Order of two Bloch levels at Γ in a tetragonal lattice with space group P4₂nm

A particle in the infinite continuum has H = −∇² + V, with

V = −0.1 C₁ + 0.2 C₂ + 0.3 C₃
C₁ = cos x cos z + cos y cos z
C₂ = cos x sin z + cos y sin z
C₃ = sin x sin y sin z

The coordinates are the phases bᵢ·r of the cell's reciprocal basis, so ∇² = ∂x² + ∂y² + 0.75∂z², with energies in units of ħ²b₁²/2m. Reciprocal vectors G = (h, j, l) have integer entries, and |G|² = h² + j² + 0.75l².

At Bloch vector k = (0, 0, 0), sector A is odd under (x, y, z) → (−x + π, y + π, z + π) and (−y, −x, z). Sector B is even under (−y, −x, z), and odd under (y, x, z). Bound their lowest levels, E_A and E_B, and Δ = E_B − E_A.

Bounds are rounded outwards (lower ones down, upper ones up), and each term in a sum's upper bound is rounded up. Percentages and bounds on Δ come from the printed numbers.

Term by term V ≥ −(0.1×2 + 0.2×2 + 0.3×1) = −0.9, and subdividing the cell proves V ≥ v = −0.457.

Sector A has symmetrized waves of kinetic energy 1, 4, 4, …, of which four are needed.

function | kinetic energy t | mean square
f₁ = cos x − cos y | 1 | 1
f₂ = cos 2x cos z − cos 2y cos z | 4.75 | 1/2
f₃ = cos 2x sin z − cos 2y sin z | 4.75 | 1/2
f₄ = sin 2x sin y sin z − sin x sin 2y sin z | 5.75 | 1/4

C₁f₁ = (1/2) f₂
C₂f₁ = (1/2) f₃
C₃f₁ = (1/2) f₄
Vf₁ = −0.05 f₂ + 0.1 f₃ + 0.15 f₄

So f₁ has energy θ = 1, and squared couplings (after normalization) w₂ = 0.05²/2 = 0.00125, w₃ = 0.1²/2 = 0.005 and w₄ = 0.15²/4 = 0.005625. Orthogonal to f₁, H ≥ t + v ≥ 4 − 0.457 = 3.543. By the Schur complement, any E below 3.543 with Σ w/(t + v − E) ≤ θ − E is a lower bound. At E = 0.9967 the sum is 0.00625/3.2963 + 0.005625/4.2963 ≤ 0.00190 + 0.00131 = 0.00321, and θ − E = 0.0033, so E_A ≥ 0.9967. Temple's inequality, with variance Σw = 0.011875 and the second level at least 3.543, gives 1 − 0.011875/2.543 ≥ 0.9953. V averages 0 in f₃, so f₁ + u f₃ has energy (1 + 0.1 u + 2.375 u²)/(1 + 0.5 u²), and u = −0.027 gives E_A ≤ 0.9987.

Sector B starts at t = 1, 1.75, 1.75, …, of which eight are needed.

function | t | mean square
g₁ = sin x − sin y | 1 | 1
g₂ = sin x sin z − sin y sin z | 1.75 | 1/2
g₃ = sin(x − y) sin z | 2.75 | 1/4
g₄ = sin(x − y) cos z | 2.75 | 1/4
g₅ = sin 2x sin z − sin 2y sin z | 4.75 | 1/2
g₆ = sin 2x cos z − sin 2y cos z | 4.75 | 1/2
g₇ = sin(2x + y) sin z − sin(x + 2y) sin z | 5.75 | 1/2
g₈ = sin(2x − y) sin z + sin(x − 2y) sin z | 5.75 | 1/2

C₁g₁ = g₄ + (1/2) g₆
C₂g₁ = g₃ + (1/2) g₅
C₃g₁ = −(1/2) g₂ − (1/4) g₇ + (1/4) g₈
Vg₁ = −0.15 g₂ + 0.2 g₃ − 0.1 g₄ + 0.1 g₅ − 0.05 g₆ − 0.075 g₇ + 0.075 g₈

Here θ = 1, and w₂ = 0.15²/2 = 0.01125, w₃ = 0.2²/4 = 0.01, w₄ = 0.1²/4 = 0.0025, w₅ = 0.1²/2 = 0.005, w₆ = 0.05²/2 = 0.00125, w₇ = 0.075²/2 = 0.0028125 and w₈ = 0.075²/2 = 0.0028125. E must stay below 1.75 − 0.457 = 1.293. At E = 0.954 the sum is 0.01125/0.339 + 0.0125/1.339 + 0.00625/3.339 + 0.005625/4.339 ≤ 0.0332 + 0.0094 + 0.0019 + 0.0013 = 0.0458, and θ − E = 0.046, so E_B ≥ 0.954. Temple's inequality, with variance Σw = 0.035625, gives 1 − 0.035625/0.293 ≥ 0.878. V averages 0 in g₂, so g₁ + u g₂ has energy (1 − 0.15 u + 0.875 u²)/(1 + 0.5 u²), and u = 0.2 gives E_B ≤ 0.986.

So far −0.0447 ≤ Δ ≤ −0.0107, which already puts B lower. Now let P project on a sector's n functions of least kinetic energy, listed above or not. Ritz's upper bound ignores the rest. Schur's lower bound keeps the couplings to them, but lowers V to −0.457 among them. Aronszajn's lowers W = V + 0.457 ≥ 0 to WP(PWP)⁻¹PW, and also bounds the second level, which Temple's inequality needs.

sector | n | Ritz (upper) | Schur | Aronszajn | Temple | (upper − best lower)/splitting | time
A | 1 | 1.0000 | 0.9967 | 0.9968 | 0.9953 | 15% | 4 ms
A | 3 | 1.0000 | 0.9967 | 0.9968 | 0.9960 | 15% | 3 ms
A | 8 | 0.9971475 | 0.9971455 | 0.9971455 | 0.9971418 | 0.0091% | 4 ms
A | 18 | 0.99714611 | 0.99714558 | 0.99714558 | 0.99714410 | 0.0024% | 4 ms
A | 40 | 0.99714561 | 0.99714560 | 0.99714560 | 0.99714560 | 4.6×10⁻⁵% | 6 ms
B | 1 | 1.000 | 0.954 | 0.958 | 0.878 | 191% | 4 ms
B | 3 | 0.986 | 0.972 | 0.972 | 0.939 | 64% | 4 ms
B | 9 | 0.9781 | 0.9748 | 0.9748 | 0.9615 | 15% | 4 ms
B | 21 | 0.975184 | 0.975168 | 0.975168 | 0.975035 | 0.073% | 5 ms
B | 49 | 0.97516993 | 0.97516940 | 0.97516941 | 0.97516182 | 0.0024% | 9 ms
B | 111 | 0.97516943 | 0.97516942 | 0.97516942 | 0.97516942 | 4.6×10⁻⁵% | 25 ms

Hence −0.02197619 ≤ Δ ≤ −0.02197617, and B is lower. Among all the levels at this k (uncertified), E_A is band 6 and E_B is shared by bands 4 and 5.

First-order perturbation theory gives Δ = 0, missing the splitting. Second order gives 1 − 0.00625/3.75 − 0.005625/4.75 ≈ 0.9971491 for A, which is provably too high, by about 0.016% of |Δ|. For B it gives 1 − 0.01125/0.75 − 0.0125/1.75 − 0.00625/3.75 − 0.005625/4.75 ≈ 0.9750063, which is provably too low, by about 0.74% of |Δ|.

Against E_A ≈ 0.997145602 (from a more precise calculation), at n = 8 the Ritz value, 0.997147461, is 0.000001859 too high and the Schur bound, 0.997145500, is 0.000000102 too low. The omitted part of the state has mean kinetic energy 9.7 and mean potential −0.01 (uncertified), where the bound assumes −0.457. Giving every omitted function the least of their kinetic energies, 8, makes the Schur bound 0.997144872, which multiplies its error by 7.2. Using the floor −0.9 instead makes the Schur bound 0.997145389, which multiplies its error by 2.1.